Temple's inequality for the quantum dimer model on a graph of ten sites and 16 bonds

The bonds ⟨ij⟩ are 1–2, 2–3, 2–4, 3–4, 3–5, 4–5, 4–6, 4–7, 5–6, 6–7, 6–8, 7–8, 7–9, 7–10, 8–10, 9–10. The states are the coverings of all sites by disjoint bonds. Each way of re-pairing two dimers has amplitude −t, and adds v to the energy of the covering that allows it. Enclose the lowest eigenvalue E₀ for
  (a) t = 3; v = 1
  (b) t = 1; v = −2
  (c) t = 2; v = −1

Bounds on energies and overlaps are rounded outwards (lower ones down, upper ones up). Percentages come from the rounded numbers as printed.

(a) No off-diagonal element is positive, so by Perron–Frobenius some ground state is nonnegative and has every symmetry. The amplitudes are ψ₁ on [1–2 3–4 5–6 7–8 9–10], ψ₂ on [1–2 3–4 5–6 7–9 8–10], ψ₃ on [1–2 3–5 4–6 7–8 9–10], ψ₄ on [1–2 3–5 4–6 7–9 8–10], ψ₅ on [1–2 3–5 4–7 6–8 9–10]. On the amplitudes, H acts as
  (Hψ)₁ = 2ψ₁ − 3ψ₂ − 3ψ₃
  (Hψ)₂ = −3ψ₁ + 2ψ₂ − 3ψ₄
  (Hψ)₃ = −3ψ₁ + 3ψ₃ − 3ψ₄ − 3ψ₅
  (Hψ)₄ = −3ψ₂ − 3ψ₃ + 2ψ₄
  (Hψ)₅ = −3ψ₃ + ψ₅

Delete row and column 3. What is left maps (2, 3, 2, 1) to (−5, −6, −5, 1), so none of its levels is below the smallest entry-by-entry ratio of the second vector to the first (Barta). By interlacing, the second level of these equations is at least β = −5/2. Then ⟨(H − E₀)(H − β)⟩ ≥ 0 gives E₀ ≥ ⟨H⟩ − σ²/(β − ⟨H⟩), for a state of variance σ² with ⟨H⟩ < β (Temple), while E₀ ≤ ⟨H⟩.

ψ = (2, 2, 2, 2, 1) has Hψ = (−8, −8, −9, −8, −5), and
  ⟨ψ|ψ⟩ = 4 + 4 + 4 + 4 + 1 = 17
  ⟨ψ|Hψ⟩ = −16 − 16 − 18 − 16 − 5 = −71
  ⟨Hψ|Hψ⟩ = 64 + 64 + 81 + 64 + 25 = 298
So ⟨H⟩ = −71/17 ≤ −4.1764 and σ² = 298/17 − (71/17)² ≈ 0.0865. In terms of the three sums, Temple's bound is (β⟨ψ|Hψ⟩ − ⟨Hψ|Hψ⟩)/(β⟨ψ|ψ⟩ − ⟨ψ|Hψ⟩), so E₀ ≥ [−(5/2)·(−71) − 298]/[−(5/2)·17 + 71] = −241/57 ≥ −4.2281.

ψ = (11, 11, 12, 11, 7) has Hψ = (−47, −44, −51, −47, −29), and
  ⟨ψ|ψ⟩ = 121 + 121 + 144 + 121 + 49 = 556
  ⟨ψ|Hψ⟩ = −517 − 484 − 612 − 517 − 203 = −2333
  ⟨Hψ|Hψ⟩ = 2209 + 1936 + 2601 + 2209 + 841 = 9796
So ⟨H⟩ = −2333/556 ≤ −4.1960 and σ² = 9796/556 − (2333/556)² ≈ 0.0119. Then E₀ ≥ [−(5/2)·(−2333) − 9796]/[−(5/2)·556 + 2333] = −7927/1886 ≥ −4.2031. This state's squared overlap with the ground state is at least (β − ⟨H⟩)/(β − E₀) (Eckart), and so by the lower bound at least 0.995.

Hence −4.2031 ≤ E₀ ≤ −4.1960, a gap of 0.14% of the trial energy's depth below the best unsymmetrized configuration (at 1). Numerically (uncertified) E₀ ≈ −4.19752, so the lower bound has 79% of the slack.

(b) Now
  (Hψ)₁ = −4ψ₁ − ψ₂ − ψ₃
  (Hψ)₂ = −ψ₁ − 4ψ₂ − ψ₄
  (Hψ)₃ = −ψ₁ − 6ψ₃ − ψ₄ − ψ₅
  (Hψ)₄ = −ψ₂ − ψ₃ − 4ψ₄
  (Hψ)₅ = −ψ₃ − 2ψ₅

Delete row and column 3. What is left maps (2, 3, 2, 1) to (−11, −16, −11, −2), so β = −11/2.

ψ = (2, 1, 4, 2, 1) has Hψ = (−13, −8, −29, −13, −6), and
  ⟨ψ|ψ⟩ = 4 + 1 + 16 + 4 + 1 = 26
  ⟨ψ|Hψ⟩ = −26 − 8 − 116 − 26 − 6 = −182
  ⟨Hψ|Hψ⟩ = 169 + 64 + 841 + 169 + 36 = 1279
So ⟨H⟩ = −182/26 = −7 and σ² = 1279/26 − (182/26)² ≈ 0.1923. Then E₀ ≥ [−(11/2)·(−182) − 1279]/[−(11/2)·26 + 182] = −278/39 ≥ −7.1283.

ψ = (6, 4, 14, 6, 3) has Hψ = (−42, −28, −99, −42, −20), and
  ⟨ψ|ψ⟩ = 36 + 16 + 196 + 36 + 9 = 293
  ⟨ψ|Hψ⟩ = −252 − 112 − 1386 − 252 − 60 = −2062
  ⟨Hψ|Hψ⟩ = 1764 + 784 + 9801 + 1764 + 400 = 14513
So ⟨H⟩ = −2062/293 ≤ −7.0375 and σ² = 14513/293 − (2062/293)² ≈ 0.0054. Then E₀ ≥ [−(11/2)·(−2062) − 14513]/[−(11/2)·293 + 2062] = −6344/901 ≥ −7.0411. This state's squared overlap with the ground state is at least 0.997.

Hence −7.0411 ≤ E₀ ≤ −7.0375, a gap of 0.35% of the trial energy's depth below the best unsymmetrized configuration (at −6). Numerically E₀ ≈ −7.03864, so the lower bound has 68% of the slack.

(c) Now
  (Hψ)₁ = −2ψ₁ − 2ψ₂ − 2ψ₃
  (Hψ)₂ = −2ψ₁ − 2ψ₂ − 2ψ₄
  (Hψ)₃ = −2ψ₁ − 3ψ₃ − 2ψ₄ − 2ψ₅
  (Hψ)₄ = −2ψ₂ − 2ψ₃ − 2ψ₄
  (Hψ)₅ = −2ψ₃ − ψ₅

Delete row and column 3. What is left maps (2, 3, 2, 1) to (−10, −14, −10, −1), so β = −5.

ψ = (2, 2, 3, 2, 1) has Hψ = (−14, −12, −19, −14, −7), and
  ⟨ψ|ψ⟩ = 4 + 4 + 9 + 4 + 1 = 22
  ⟨ψ|Hψ⟩ = −28 − 24 − 57 − 28 − 7 = −144
  ⟨Hψ|Hψ⟩ = 196 + 144 + 361 + 196 + 49 = 946
So ⟨H⟩ = −144/22 = −72/11 ≤ −6.5454 and σ² = 946/22 − (144/22)² ≈ 0.1570. Then E₀ ≥ [−5·(−144) − 946]/[−5·22 + 144] = −113/17 ≥ −6.6471.

ψ = (10, 9, 14, 10, 5) has Hψ = (−66, −58, −92, −66, −33), and
  ⟨ψ|ψ⟩ = 100 + 81 + 196 + 100 + 25 = 502
  ⟨ψ|Hψ⟩ = −660 − 522 − 1288 − 660 − 165 = −3295
  ⟨Hψ|Hψ⟩ = 4356 + 3364 + 8464 + 4356 + 1089 = 21629
So ⟨H⟩ = −3295/502 ≤ −6.5637 and σ² = 21629/502 − (3295/502)² ≈ 0.0029. Then E₀ ≥ [−5·(−3295) − 21629]/[−5·502 + 3295] = −5154/785 ≥ −6.5657. This state's squared overlap with the ground state is at least 0.998.

Hence −6.5657 ≤ E₀ ≤ −6.5637, a gap of 0.056% of the trial energy's depth below the best unsymmetrized configuration (at −3). Numerically E₀ ≈ −6.56428, so the lower bound has 71% of the slack.